Zero-point energy of ¹²⁷I³⁵Cl⁺ from local energies

The ²Π state of ¹²⁷I³⁵Cl⁺, not rotating and with electron spin ignored, is modelled in cm⁻¹ on the whole line by

H = −1.777 d²/dx² + V, V = 26790y² + 1000y³ + 500y⁴, y = 1 − e⁻ˣ < 1.

Here x = 1.7(r − 2.249) for a bond length r in Å, and the reduced mass 27.415 u gives the kinetic coefficient K = 1.777. V was fitted to CCSD(T)/def2-TZVPP energies from 2.06 to 2.54 Å (rms error 3 cm⁻¹ about its unrounded minimum) and made to keep a single well outside that range; the rounded numbers define H.

Enclose the lowest eigenvalue E₀, and test the spectroscopic formulas for ¹²⁷I³⁵Cl⁺ against it. All claims are about this model, not about experiment.

Bounds, including any figure marked "at least", are rounded outwards (lower ones down, upper ones up). Slacks and percentages come from the printed numbers.

Expanding, V = 26790(x² − 0.9627x³ + 0.546x⁴ + …). Perturbation theory then gives levels Y₀₀ + ωₑ(v + ½) − ωₑxₑ(v + ½)², with ωₑ = 2√(1.777·26790) = 436.3752055, ωₑxₑ = 1.6323983 and Dunham's constant Y₀₀ = 0.0036041.

A Morse curve D(y − η)² has levels (2v + 1)√(KD)(1 − η) − K(v + ½)². With D = 26298 and η = −0.00016, V minus that curve is about −0.0006732 − 8.415y + 492y² + 1000y³ + 500y⁴, which is at least −0.037 (lowest at y = 0.008). So

E₀ ≥ √(1.777·26298)·1.00016 − 1.777/4 − 0.037 ≥ 215.72.

For A = d/dx + W(y), H = K A†A + U with U = V − KW² + K(1 − y)dW/dy, so E₀ ≥ min U. A linear W repeats the Morse comparison. A term wy² in W would cancel the 1000y³ at w ≈ 2.29, and keeps U bounded below for |w| < √(500/1.777) = 16.8. Take

W = −0.48134 + 122.784y + 2.29y²,
U ≈ 217.7755 − 0.004085y − 4.114y² + 0.7028y³ + 490.7y⁴.

U has minima 217.7669 at y = −0.065 and 217.7668 at y = 0.064, so E₀ ≥ 217.766. That removes 99% of the Morse bound's slack. It is still 0.017 under the best upper bound below, 217.7830527. In an uncertified grid solution the discarded K⟨A†A⟩ accounts for under 10⁻⁵ cm⁻¹, and the rest is the mean of U above the bound.

From above, take φ = exp(−122.33x − 122.8e⁻ˣ). Integrating by parts, 245.6⟨yⁿ⁺¹⟩ = (0.94 − n)⟨yⁿ⟩ + n⟨yⁿ⁻¹⟩, so ⟨y⟩ = 0.003827, ⟨y²⟩ = 0.00407072621, ⟨y³⟩ = 1.3598×10⁻⁵ and ⟨y⁴⟩ = 4.9610×10⁻⁵. The kinetic energy is 1.777·122.33/2, and

E₀ ≤ ⟨H⟩ ≈ 108.690205 + 109.054755 + 0.013598 + 0.024805, at most 217.78337.

The local energy Hφ/φ ≈ 217.823 − 13.09y − 6.876y² + 1000y³ + 500y⁴ has variance σ² = 0.39895. Also V ≥ 26300(y + 0.0004)² − 1, which puts E₁ above 643.8. Temple's inequality, E₀ ≥ ⟨H⟩ − σ²/(E₁ − ⟨H⟩), then lowers ⟨H⟩ by 0.39895/(643.8 − 217.78337) ≈ 0.000936, to E₀ ≥ 217.78242.

Now multiply φ by a polynomial F(y). Any positive ψ gives Barta's bound E₀ ≥ min Hψ/ψ, which is the factorization with W = −ψ′/ψ; a linear program chooses F for it. Temple's bound uses the F of lowest energy (Ritz's). Each slack is the distance below 217.7830527, relative to the anharmonic shift |E₀ − ωₑ/2| = 0.405.

degree ≤ | Barta | slack | Temple | slack | Ritz (upper) | time
0 | −621.77 | 207000% | 217.78242 | 0.16% | 217.78337 | 200 ms
2 | 216.34 | 356% | 217.78244 | 0.15% | 217.78336 | 400 ms
4 | 217.733 | 12% | 217.7830521 | 0.00015% | 217.7830529 | 500 ms
6 | 217.7814 | 0.41% | 217.7830526 | 2.5×10⁻⁵% | 217.7830527 | 800 ms
8 | 217.783029 | 0.0059% | 217.7830526 | 2.5×10⁻⁵% | 217.7830527 | 2.3 s

Barta's certificate for degree ≤ 6 is F = 1 + 0.0114194y + 0.012032y² − 0.7535y³ − 0.861y⁴ − 0.589y⁵ + 1.181y⁶. Its local energy dips to 217.78148 at y = −0.126, 217.78145 at y = −0.011 and 217.78146 at y = 0.097, while φ has an rms width of 0.064 in y. Sturm's theorem shows that neither F nor (H − 217.7814)(Fφ)/φ has a root with y ≤ 1.

Barta's bound passes Temple's for φ alone at degree 8. For ¹²⁷I³⁵Cl⁺ the best enclosure is 217.7830526 ≤ E₀ ≤ 217.7830527 cm⁻¹. Hence ωₑ/2 = 218.188 is too high by at least 0.40, ωₑ/2 − ωₑxₑ/4 = 217.77950 is too low by at least 0.0035 and ωₑ/2 − ωₑxₑ/4 + Y₀₀ = 217.7831073 is too high by at least 5.4×10⁻⁵.

Gaps and ratios use the printed bounds unless stated. Intermediate decimals and uncertified values are each rounded from full precision, but the tested formulas use the printed constants. The final lower bound is the table's at degree 6, and the worked certificates are lower rungs.